Temple's bound with a proved gap for a 16-site piece of the square lattice in the Hubbard model

The sites, with one orbital each, lie on a square grid:

 1   2   3
 4   5   6   7   8   9
10      11  12  13  14
        15  16

The 21 nearest-neighbour bonds are 1–2–3, 4–5–6–7–8–9, 11–12–13–14, 15–16, 1–4, 2–5, 3–6, 4–10, 6–11, 7–12, 8–13, 9–14, 11–15 and 12–16. The Hamiltonian is H = −Σ tᵢⱼhᵢⱼ + U Σ nᵢ↑nᵢ↓, where hᵢⱼ = Σσ (c†ᵢσ cⱼσ + h.c.) hops along a bond. The hopping tᵢⱼ is 2 on 2–3, and 1 on the other bonds, with U = 8.

With four electrons and total spin 0, this finite lattice model has 5,440 multiplets, with energies E₀ ≤ E₁ ≤ …. We bound E₀ from both sides, using only products of the Hamiltonian with vectors.

Bounds are rounded outwards: lower ones (including Temple's ρ) down, and upper ones (the mean energies) up. Differences and percentages come from the printed numbers.

Temple's inequality says that a state with mean energy m and variance σ² gives E₀ ≥ m − σ²/(ρ − m), provided that m < ρ ≤ E₁. It follows from ⟨(H − E₀)(H − ρ)⟩ ≥ 0. A Ritz value for E₁ is an upper bound, so it can't serve as ρ. But the repulsion is positive, so no level Eⱼ falls as U grows, and at U = 0 all are known. The one-electron levels are ±3.1081, ±2.6332, ±1.8776, ±1.4560, ±1.1039, ±0.6615, ±0.3239 and 0 (twice). Listing their occupations from the lowest up, the free singlets begin:

level | occupations | energy
E₀ | 22 | −11.4826
E₁ | 211 | −10.7270
E₂ | 2101 | −10.3054
E₃ | 121 | −10.2521
E₄ | 202 | −9.9714
E₅ | 21001 | −9.9533

The free E₁ gives ρ = −10.727, but at U = 8 the best trial state has m = −10.321311, which is above it. So start from E₄ ≥ −9.972 and raise U in steps, with the start and the steps planned from the numerical low spectrum up to the final U. Eⱼ ≥ x means that at most j levels lie below x, so finding i of them in a window under x leaves at most j − i below the window, there and at all larger U. Residuals verify each value to 10⁻⁴ (0.05 s in all, without the planning).

U | known | eigenvalues found below that | conclusion
1.1 | E₄ ≥ −9.972 | −9.9787, −9.99391 | E₂ ≥ −9.995
3.6 | E₂ ≥ −9.995 | −10.0058 | E₁ ≥ −10.006

So ρ = −10.006 is valid at U = 8, whereas such a chain from E₂ or E₃ is estimated to end near −10.31 or −10.27. The trial states are Lanczos vectors grown from the free ground singlet, which has Σ⟨nᵢ↑nᵢ↓⟩ = 0.00696 + 0.10305 + 0.05871 + 0.00487 + 0.02294 + 0.02668 + 0.02134 + 0.01560 + 0.00207 + 0.00007 + 0.01237 + 0.05264 + 0.02244 + 0.00247 + 0.00175 + 0.00380 = 0.35776, and so m ≈ −11.4826 + 8×0.35776. The tridiagonal matrix begins with −8.62, 3.35, 8.82, 4.59, 3.52 on its diagonal and 4.27, 5.20, 10.65, 5.38 beside it. Lehmann's bound is Temple's for the vector of the same Krylov space that makes it highest. Widths are shares of the 1.70 that m gains in all.

Lanczos steps | m ≥ E₀ | σ² | ρ − m | Temple | width | Lehmann | width
0 | −8.620 | 18.2 | −1.386 | no bound | – | no bound | –
1 | −9.986 | 2.52 | −0.020 | no bound | – | no bound | –
2 | −10.132 | 0.945 | 0.126 | −17.7 | 445% | −16.0 | 345%
3 | −10.244 | 0.377 | 0.238 | −11.83 | 93% | −11.33 | 64%
4 | −10.280 | 0.204 | 0.274 | −11.03 | 44% | −10.70 | 25%
6 | −10.3121 | 0.0482 | 0.3061 | −10.47 | 9.3% | −10.390 | 4.6%
8 | −10.319 | 0.00955 | 0.313 | −10.350 | 1.8% | −10.337 | 1.1%
10 | −10.3208 | 0.00177 | 0.3148 | −10.3265 | 0.34% | −10.3240 | 0.19%
12 | −10.32115 | 0.000530 | 0.31515 | −10.3229 | 0.10% | −10.32191 | 0.045%
15 | −10.321275 | 0.000129 | 0.315275 | −10.32169 | 0.024% | −10.32143 | 0.0091%
20 | −10.321311 | 0.0000123 | 0.315311 | −10.321351 | 0.0024% | −10.321324 | 0.00076%

Taking E₀ ≈ −10.321311, after six steps the upper bound is off by 0.0092 and Temple's by 0.15. The inequality allows the admixed states to sit at ρ, 0.315 above E₀, while their typical excitation energy σ²/(m − E₀) is 0.0482/0.0092 ≈ 5.2. The numerical E₁ ≈ −9.706 in place of ρ would narrow Temple's last bracket by a factor of 1.95. Temple's last bound is −10.321351, and Lehmann's best gives −10.321324 ≤ E₀ ≤ −10.321311. This singlet is nondegenerate, with the next at least 0.315311 higher.